Li²⁺ in a spherical cavity with a metal wall: local-energy bounds

In atomic units, H = −½∇² − 3/r + 3 − 0.5/(1 − r²) acts in the 3D continuum region r < 1, with ψ = 0 at r = 1. The last two terms are the potentials of the charge that the nucleus and the electron induce on the grounded wall. Bound E, the second level with ℓ = 0, from both sides. Levels are counted within that sector.

Bounds are rounded outwards (lower ones down, upper ones up). Gaps come from the printed numbers.

Put r = x and write the radial function as f(x). On 0 < x < 1,
  Hf = [−(x − x³)f″ − (2 − 2x²)f′ − (6 − 5x − 6x² + 6x³)f]/(2x − 2x³).
The boundary condition is f(1) = 0. Any such f with one simple node and a bounded local energy e = Hf/f is the second eigenfunction of H − e, with eigenvalue 0, so E lies between the extremes of e. The node is put at x = 5/12. For e to stay finite, f needs f′(0) = −3f(0) (the cusp), f″(1) = −(3/2)f′(1) and f″(5/12) = −(24/5)f′(5/12).

The simplest choice is f = 267875 − 803625x − 160995x² + 1922149x³ − 1634364x⁴ + 408960x⁵ = (1 − x)(5 − 12x)(53575 + 21430x − 87917x² + 34080x³). Then e = (1425419 + 1048255x − 1064220x² − 527502x³ + 204480x⁴)/(107150 + 150010x − 132974x² − 107674x³ + 68160x⁴), which is least near x = 0.47 and greatest at x = 0, so 11.66 ≤ E ≤ 13.31.

Degree 7 allows:
  f = (1 − x)(5 − 12x)(500 + 200x − 665x² − 147x³ + 452x⁴ − 144x⁵) = 2500 − 7500x − 725x² + 12970x³ − 3221x⁴ − 10168x⁵ + 7872x⁶ − 1728x⁷,
  f′ = −7500 − 1450x + 38910x² − 12884x³ − 50840x⁴ + 47232x⁵ − 12096x⁶,
  f″ = −1450 + 77820x − 38652x² − 203360x³ + 236160x⁴ − 72576x⁵,
  (2x − 2x³)·Hf = 61850x − 188790x² − 81375x³ + 585506x⁴ − 267971x⁵ − 403490x⁶ + 338670x⁷ + 2832x⁸ − 57600x⁹ + 10368x¹⁰,
  e = (12370 + 16670x − 14673x² − 14458x³ + 7902x⁴ + 2712x⁵ − 864x⁶)/(1000 + 1400x − 930x² − 1624x³ + 610x⁴ + 616x⁵ − 288x⁶).
Expand both polynomials in x^j(1 − x)^(6 − j):
j | numerator | denominator | ratio
0 | 12370 | 1000 | 12.370
1 | 90890 | 7400 | 12.282
2 | 254227 | 21070 | 12.066
3 | 340950 | 28656 | 11.898
4 | 228740 | 19158 | 11.940
5 | 74020 | 6244 | 11.855
6 | 9659 | 784 | 12.320
The denominators are positive, so f has no other zero and e is a weighted mean of the ratios. Rows 5 and 0, rounded outwards, prove 11.854 ≤ E ≤ 12.370.

The next level in the sector is Δ ≈ 23.5 higher. Polynomials that share a numerical solution's node, near x = 0.4183, are fitted to flatten e about its energy. Checked exactly, they give:
degree | lower | upper | gap/Δ | seconds
7 | 12.033 | 12.071 | 0.0016 | 0.01
9 | 12.05621 | 12.05668 | 2.0e-5 | 0.02
11 | 12.0564516 | 12.0564536 | 8.5e-8 | 0.03

At E ≈ 12.056 the eigenfunction's series begins 1 − 3x − 0.185x² + 4.87x³ − 1.33x⁴ − 2.74x⁵, and f/2500 begins 1 − 3x − 0.29x² + 5.19x³ − 1.29x⁴ − 4.07x⁵. The printed f of degree 7 has ⟨r⟩ ≈ 0.5254, against 0.5241 for the eigenfunction (both uncertified). Its bounds are 0.022 Δ apart, while its mean energy is only 1.5e-5 Δ below E (from unrounded values). With the node held at 5/12, the fit of degree 11 gives only 11.96 ≤ E ≤ 12.25, a gap of 0.012 Δ.

Local-energy bounds on the lowest level at four values of ℓ:
ℓ | lower | upper
0 | −1.470 | −1.469
1 | 6.469 | 6.470
2 | 13.627 | 13.628
3 | 21.702 | 21.703
So E lies above the lowest levels of ℓ = 0 and 1, and below every level of ℓ = 2 and 3.